Staging in an intercalation compound, with V₂, V₃, V₄, V₅, W and μ

Each gallery of an infinite layered host is empty or full, n = 0 or 1, and full galleries must be at least 2 apart. The energy is the sum over i of w = V₂nᵢ₋₂nᵢ + V₃nᵢ₋₃nᵢ + V₄nᵢ₋₄nᵢ + V₅nᵢ₋₅nᵢ + Wnᵢ₋₄nᵢ₋₂nᵢ − μnᵢ. Bound the least energy per gallery, E₀, over all sequences, for (V₂, V₃, V₄, V₅, W, μ) = (2, 3, 2, 2, −1, 3), (1, 2, 2, 1, −2, 1) and (2, 2, −1, 1, 2, 5).

A sequence is a walk v → v′ on 13 states, the last five symbols, and w(x) is the cost of appending x, with × if that is forbidden. For any function u, u(v′) − u(v) telescopes, so E₀ ≥ min [w + u(v′) − u(v)] over all steps. Any cycle's mean cost is an upper bound, and the best u reaches the minimum mean cycle.

For (2, 3, 2, 2, −1, 3), no step is cheaper than appending 1 to 00000, so E₀ ≥ −3.

v | w(0) | w(1)
00000 | 0 | −3
00001 | 0 | ×
00010 | 0 | −1
00100 | 0 | 0
00101 | 0 | ×
01000 | 0 | −1
01001 | 0 | ×
01010 | 0 | 0
10000 | 0 | −1
10001 | 0 | ×
10010 | 0 | 1
10100 | 0 | 2
10101 | 0 | ×

Write the state as abdeg. A linear program finds the best polynomial u of each degree.
Karp's algorithm finds the cycle (000001), which gives E₀ ≤ −1/2. Gaps are relative to the full range of the energy per gallery, from the minimum to the maximum mean cycle, 11/10.
Degree 1, 5 coefficients: u = e + 2g gives E₀ ≥ −1, a gap of 45%.
Degree 2, 11 coefficients: u = (a + 2b + 3d + 4e + 5g − ad − 4ae − 2ag − 2be − 5bg − 3dg)/2 gives E₀ ≥ −1/2. Then no excess Δ = w + u(v′) − u(v) + 1/2 is negative:

v | u | Δ(0) | Δ(1)
00000 | 0 | 1/2 | 0
00001 | 5/2 | 0 | ×
00010 | 2 | 0 | 0
00100 | 3/2 | 0 | 0
00101 | 5/2 | 0 | ×
01000 | 1 | 0 | 1/2
01001 | 1 | 0 | ×
01010 | 2 | 0 | 0
10000 | 1/2 | 0 | 3/2
10001 | 2 | 1/2 | ×
10010 | 1/2 | 3/2 | 7/2
10100 | 3/2 | 0 | 2
10101 | 3/2 | 1 | ×

Δ vanishes along 00001 → 00010 → 00100 → 01000 → 10000 → 00000 → 00001, which repeats (000001), which is stage 6, so E₀ = −μ/6 = −1/2. Other cycles, such as (00000101), have no excess either. In all, 10 steps on 9 states lie on such cycles. The largest eigenvalue of their adjacency matrix is the root 1.1049 of x⁸ − x² − 1, whose logarithm, 0.100, is the residual entropy per gallery. Now vary μ alone. As E₀ is concave, certificates at the crossings and limits (not shown) prove the whole table.

a ground state | E₀ | range
(0) | 0 | μ ≤ 0
(000001) | −μ/6 | 0 ≤ μ ≤ 3
(00000101) | (1 − μ)/4 | 3 ≤ μ ≤ 5
(01) | (3 − μ)/2 | μ ≥ 5

For (1, 2, 2, 1, −2, 1), no step is cheaper than appending 1 to 00000, so E₀ ≥ −1.

v | w(0) | w(1)
00000 | 0 | −1
00001 | 0 | ×
00010 | 0 | 0
00100 | 0 | 1
00101 | 0 | ×
01000 | 0 | 1
01001 | 0 | ×
01010 | 0 | 0
10000 | 0 | 0
10001 | 0 | ×
10010 | 0 | 1
10100 | 0 | 2
10101 | 0 | ×

Karp's algorithm finds the cycle (000001), which gives E₀ ≤ −1/6. Gaps are relative to the full range, 23/30.
Degree 1, 5 coefficients: u = (e + 2g)/3 gives E₀ ≥ −1/3, a gap of 22%.
Degree 2, 11 coefficients: u = (a + 2b + 3d + 4e + 5g − 2ad − 10ae − ag − 4be − 11bg − 5dg)/6 gives E₀ ≥ −1/6. Then no excess Δ = w + u(v′) − u(v) + 1/6 is negative:

v | u | Δ(0) | Δ(1)
00000 | 0 | 1/6 | 0
00001 | 5/6 | 0 | ×
00010 | 2/3 | 0 | 0
00100 | 1/2 | 0 | 0
00101 | 1/2 | 0 | ×
01000 | 1/3 | 0 | 5/3
01001 | −2/3 | 0 | ×
01010 | 1/3 | 1/6 | 0
10000 | 1/6 | 0 | 5/6
10001 | 5/6 | 0 | ×
10010 | −5/6 | 3/2 | 5/2
10100 | 1/3 | 1/6 | 7/6
10101 | 1/6 | 1/3 | ×

Δ vanishes along 00001 → 00010 → 00100 → 01000 → 10000 → 00000 → 00001, which repeats (000001), which is stage 6, so E₀ = −μ/6 = −1/6. No other cycle ties. A cheapest fault, …(000001) 0000001 (000001)…, pays 1/6 on 00000 → 00000. Now vary μ alone.

a ground state | E₀ | range
(0) | 0 | μ ≤ 0
(000001) | −μ/6 | 0 ≤ μ ≤ 3/2
(01) | (1 − μ)/2 | μ ≥ 3/2

For (2, 2, −1, 1, 2, 5), no step is cheaper than appending 1 to 01000, so E₀ ≥ −1 − 5 = −6.

v | w(0) | w(1)
00000 | 0 | −5
00001 | 0 | ×
00010 | 0 | −3
00100 | 0 | −3
00101 | 0 | ×
01000 | 0 | −6
01001 | 0 | ×
01010 | 0 | −2
10000 | 0 | −4
10001 | 0 | ×
10010 | 0 | −2
10100 | 0 | −2
10101 | 0 | ×

Karp's algorithm finds the cycle (0001), which gives E₀ ≤ −3/2. Gaps are relative to the full range, 3/2.
Degree 1, 5 coefficients: u = 2e + 4g gives E₀ ≥ −2, a gap of 33%.
Degree 2, 11 coefficients: u = (3d + 6e + 9g − 3dg)/2 gives E₀ ≥ −3/2. Then no excess Δ = w + u(v′) − u(v) + 3/2 is negative:

v | u | Δ(0) | Δ(1)
00000 | 0 | 3/2 | 1
00001 | 9/2 | 0 | ×
00010 | 3 | 0 | 0
00100 | 3/2 | 0 | 3/2
00101 | 9/2 | 0 | ×
01000 | 0 | 3/2 | 0
01001 | 9/2 | 0 | ×
01010 | 3 | 0 | 1
10000 | 0 | 3/2 | 2
10001 | 9/2 | 0 | ×
10010 | 3 | 0 | 1
10100 | 3/2 | 0 | 5/2
10101 | 9/2 | 0 | ×

Δ vanishes along 10001 → 00010 → 00100 → 01000 → 10001, which repeats (0001), which is stage 4, so E₀ = (V₄ − μ)/4 = −3/2. Other cycles, such as (000101), have no excess either. In all, 8 steps on 7 states lie on such cycles. The largest eigenvalue of their adjacency matrix is the root 1.1510 of x⁶ − x² − 1, whose logarithm, 0.141, is the residual entropy per gallery. Now vary V₄ alone.

a ground state | E₀ | range
(01) | (V₄ − 1)/2 | V₄ ≤ −3
(0001) | (V₄ − 5)/4 | −3 ≤ V₄ ≤ −1
(000101) | (V₄ − 8)/6 | −1 ≤ V₄ ≤ 2
(001) | −1 | V₄ ≥ 2